Certified bond orders and spin densities of a heptagonal bipyramid in the Hubbard model

The nine sites have one orbital each, and the 21 bonds are 1–2–…–8, 1–7, 1–8, 1–9, 2–8, 2–9, 3–8, 3–9, 4–8, 4–9, 5–8, 5–9, 6–8, 6–9 and 7–9. The Hamiltonian is H = −t Σ hᵢⱼ + U Σ nᵢ↑nᵢ↓, where hᵢⱼ = Σσ (c†ᵢσ cⱼσ + h.c.) hops along a bond. Here t = 1 and U = 4, so energies are in units of t.

Consider the lowest state of this finite lattice model with nine electrons and total spin S = Sᶻ = 1/2, or the equal mixture if there are several. We bound its expectation values of nine local operators X, such as h₁₂, Sᶻ₁, n₈↑n₈↓ and S₁·S₈. A bond's order is ⟨hᵢⱼ⟩/2.

Bounds are rounded outwards (lower ones down, upper ones up, after a tiny safety margin that can shift even round values). Ratios and percentages come from the printed numbers.

The one-electron levels are −4.873, −1.247 (twice), 0, 0.445 (twice), 1.802 (twice) and 2.873, so nine free electrons leave an open shell, with one in the two orbitals at 0.445. A Lanczos vector of spin 1/2 over 15,876 determinants shows that the lowest doublet has ⟨H⟩ ≤ −7.3918, against −6.2325 for the best determinant found, a correlation energy of 1.1593. So that doublet's ⟨X⟩ lies between the least and greatest values over all moments that obey its ceiling on ⟨H⟩, make ⟨A†B⟩ a positive semidefinite matrix, and have ⟨A†Z⟩ = 0 for Z = Σnᵢ − 9 and the total Sᶻ − 1/2 and S⁺. They are also invariant under the 28 permutations of the sites that preserve H. A and B run over 1, cᵢσ, nᵢ, nᵢ↑nᵢ↓, cᵢ↑cᵢ↓ and the spins Sᵢ and the families below, together with adjoints, spin-rotated images and i ↔ j.

level | added | moments | ⟨H⟩ ≥ | room under the ceiling | room/correlation energy | seconds for all X
1 | nᵢ↓cᵢ↑ on the 9 sites | 81 | −9.2651 | 1.8733 | 162% | 1.4
2 | Sᶻᵢcⱼ↑ + S⁻ᵢcⱼ↓ on the 21 bonds; Sᶻᵢcₖ↑ + S⁻ᵢcₖ↓ on the 15 pairs i, k two bonds apart | 430 | −7.9008 | 0.5090 | 44% | 23
3 | nᵢcⱼ↑ on the 21 bonds; c†ⱼ↓cᵢ↑cᵢ↓ on the 21 bonds; c†ᵢσ cⱼσ′ and cᵢσ cⱼσ′ on the 21 bonds | 1123 | −7.8088 | 0.4170 | 36% | 170
4 | stationarity conditions, ⟨[H, A†B]⟩ = 0, true of any eigenstate, for A and B of the form cᵢ↑ or nᵢ↓cᵢ↑ | 1123 | −7.8038 | 0.4120 | 36% | 160

Each end of each interval on ⟨X⟩ has its own verified certificate.

X | level 1 | level 2 | level 3 | level 4 | symmetry-averaged trial state
h₁₂ | [0.26, 1.12] | [0.54, 1.00] | [0.569, 0.985] | [0.636, 0.929] | 0.784
h₁₈ | [0.22, 0.54] | [0.339, 0.532] | [0.350, 0.527] | [0.380, 0.511] | 0.483
h₁₂ − h₁₈ | [−0.26, 0.85] | [0.04, 0.61] | [0.081, 0.589] | [0.154, 0.511] | 0.301
Sᶻ₁ | [−0.028, 0.141] | [−0.022, 0.112] | [−0.018, 0.111] | [−0.015, 0.107] | 0.101
Sᶻ₈ | [−0.25, 0.35] | [−0.14, 0.33] | [−0.136, 0.313] | [−0.125, 0.300] | −0.104
n₁↑n₁↓ | [0.01, 0.22] | [0.055, 0.192] | [0.060, 0.188] | [0.079, 0.173] | 0.149
n₈↑n₈↓ | [−0.01, 0.52] | [0.02, 0.37] | [0.027, 0.358] | [0.064, 0.313] | 0.087
S₁·S₂ | [−0.64, 0.46] | [−0.35, 0.00] | [−0.321, −0.038] | [−0.304, −0.042] | −0.110
S₁·S₈ | [−0.23, 0.01] | [−0.145, −0.008] | [−0.143, −0.012] | [−0.133, −0.014] | −0.120

Level 2 proves that ⟨h₁₂⟩ > ⟨h₁₈⟩. No level proves that the spin density on site 8 is negative, as in the trial state. Subtracting level 4's intervals of h₁₂ and h₁₈ would give [0.125, 0.549], 1.19 times as wide as bounding the difference itself. Stationarity narrows the intervals by 5% for Sᶻ₈ up to 30% for h₁₂ − h₁₈.

A worse trial state raises the ceiling. At level 3 the interval for h₁₈ then grows like this:

ceiling raised by | room | interval | width/√room
0 | 0.4170 | [0.350, 0.527] | 0.27
0.4 | 0.8170 | [0.287, 0.534] | 0.27
1 | 1.4170 | [0.209, 0.535] | 0.27
6 | 6.4170 | [−0.165, 0.535] | 0.28

From the first row to the third, the width goes as the room to the power 0.50, near the ½ expected if the least energy at fixed ⟨X⟩ is quadratic in ⟨X⟩.